Frustrating spins 1/2 on a 10-site fragment of the face-centred cubic lattice

All 10 sites have spin s = 1/2. H = Σ J Sᵢ·Sⱼ over 22 bonds:
J = 1 on 1–4, 1–5, 2–4, 2–5, 3–4, 3–7, 5–6, 6–8, 7–9, 7–10, 8–9, 8–10
J = x on 1–2, 1–3, 2–6, 4–5, 4–7, 4–8, 5–7, 5–8, 7–8, 9–10
As x rises from 0, bound the first point x* at which the ground state's total spin changes.

Bounds are rounded outwards (lower ones down, upper ones up), and the intercepts and slopes of the states' lines are rounded up. Percentages come from the printed bounds.

Write H = A + xB. For x ≤ 0, Lieb–Mattis applies to the sublattices {1,2,3,6,9,10} and {4,5,7,8}, of spins 6×1/2 = 3 and 4×1/2 = 2, so S = 1. Let E be the lowest energy with S = 1, and F that of the other 5 sectors. Certified diagonalization (<0.1 s) gives, at x = 0:
S | multiplets | energy ≥ | slope ⟨B⟩ ≤
0 | 42 | −4.246 | 0.786
1 | 90 | −4.807 | 1.821
2 | 75 | −3.564 | 1.992
3 | 35 | −1.809 | 2.058
4 | 9 | 0.499 | 2.501
The one sector left out has energy ≥ 2.999.

Split B into solvable pieces, with S(…) summing spins:
  0.5 S(4,5,7,8)² ≥ 0
  0.5 S₁·S(2,3) ≥ −0.5×(1/2)×(1 + 1) = −0.5; likewise S₂·S(1,6)
  0.5 S₁·S₃ ≥ −0.5×(1/2)×(1/2 + 1) = −0.375; likewise S₂·S₆
  S₉·S₁₀ ≥ −(1/2)×(1/2 + 1) = −0.75
Pairs in several pieces get their full J: 2×0.5 = 1 on 1–2, 1–3 (and pairs equivalent by symmetry). Subtract the squares' s(s+1) terms, 2×0.75 = 1.5. So B ≥ −2×0.5 − 2×0.375 − 0.75 − 1.5 = −4. By Weyl, F ≥ −4.246 − 4x while E's state at x = 0 gives E ≤ −4.806 + 1.821x, so x* ≥ 0.56/5.821 ≥ 0.0962.

E and F are concave, so they lie above their chords and below their states' lines ⟨A⟩ + x⟨B⟩. The spin holds while one of E's lines is under F's chords, and has changed once one of F's lines is under E's chords. A coarse scan first finds the spin changed at x = 0.5, so start there.
x = 0.5: E ≥ −4.143 with line −4.372 + 0.459x, and F ≥ −4.184 (S = 0) with line −3.912 − 0.542x.
  −4.372 + 0.459x minus F's chord is −0.126 at 0 and 0.0415 at 0.5, so x* ≥ 0.5×0.126/0.1675 ≥ 0.37.
  −3.912 − 0.542x minus E's chord is 0.895 at 0 and −0.04 at 0.5, so x* ≤ 0.5×0.895/0.935 ≤ 0.48.
x = 0.4: E ≥ −4.215 with line −4.595 + 0.952x, and F ≥ −4.143 (S = 0) with line −4.025 − 0.291x.
  [0, 0.4] is safe: at worst, at 0.4, −4.214 < −4.143.
  −4.595 + 0.952x minus F's chord is −0.0712 at 0.4 and 0.065 at 0.5, so x* ≥ 0.4 + 0.1×0.0712/0.1362 ≥ 0.452.
  −3.912 − 0.542x minus E's chord is 0.0862 at 0.4 and −0.04 at 0.5, so x* ≤ 0.4 + 0.1×0.0862/0.1262 ≤ 0.469.
x = 0.46: E ≥ −4.1657 with line −4.4765 + 0.676x, and F ≥ −4.1642 (S = 0) with line −3.9594 − 0.445x.
  [0.4, 0.46] is safe: at worst, at 0.46, −4.1655 < −4.1642.
  −4.4765 + 0.676x minus F's chord is −0.00134 at 0.46 and 0.0455 at 0.5, so x* ≥ 0.46 + 0.04×0.00134/0.04684 ≥ 0.4611.
  −3.9594 − 0.445x minus E's chord is 0.0016 at 0.46 and −0.0389 at 0.5, so x* ≤ 0.46 + 0.04×0.0016/0.0405 ≤ 0.4616.

So 0.4611 ≤ x* ≤ 0.4616. The width is 0.11% of the lower end, and Weyl's bound reached 21% of that end. To first order in x, S = 0 would cross at (−4.246 + 4.807)/(1.821 − 0.786) ≈ 0.542. Classical spins start to cant near 0.216. Further diagonalization finds a ground state with S = 0 at x = 0.463, 0.5, 1, 1.5, 2, 3, 5 and 10.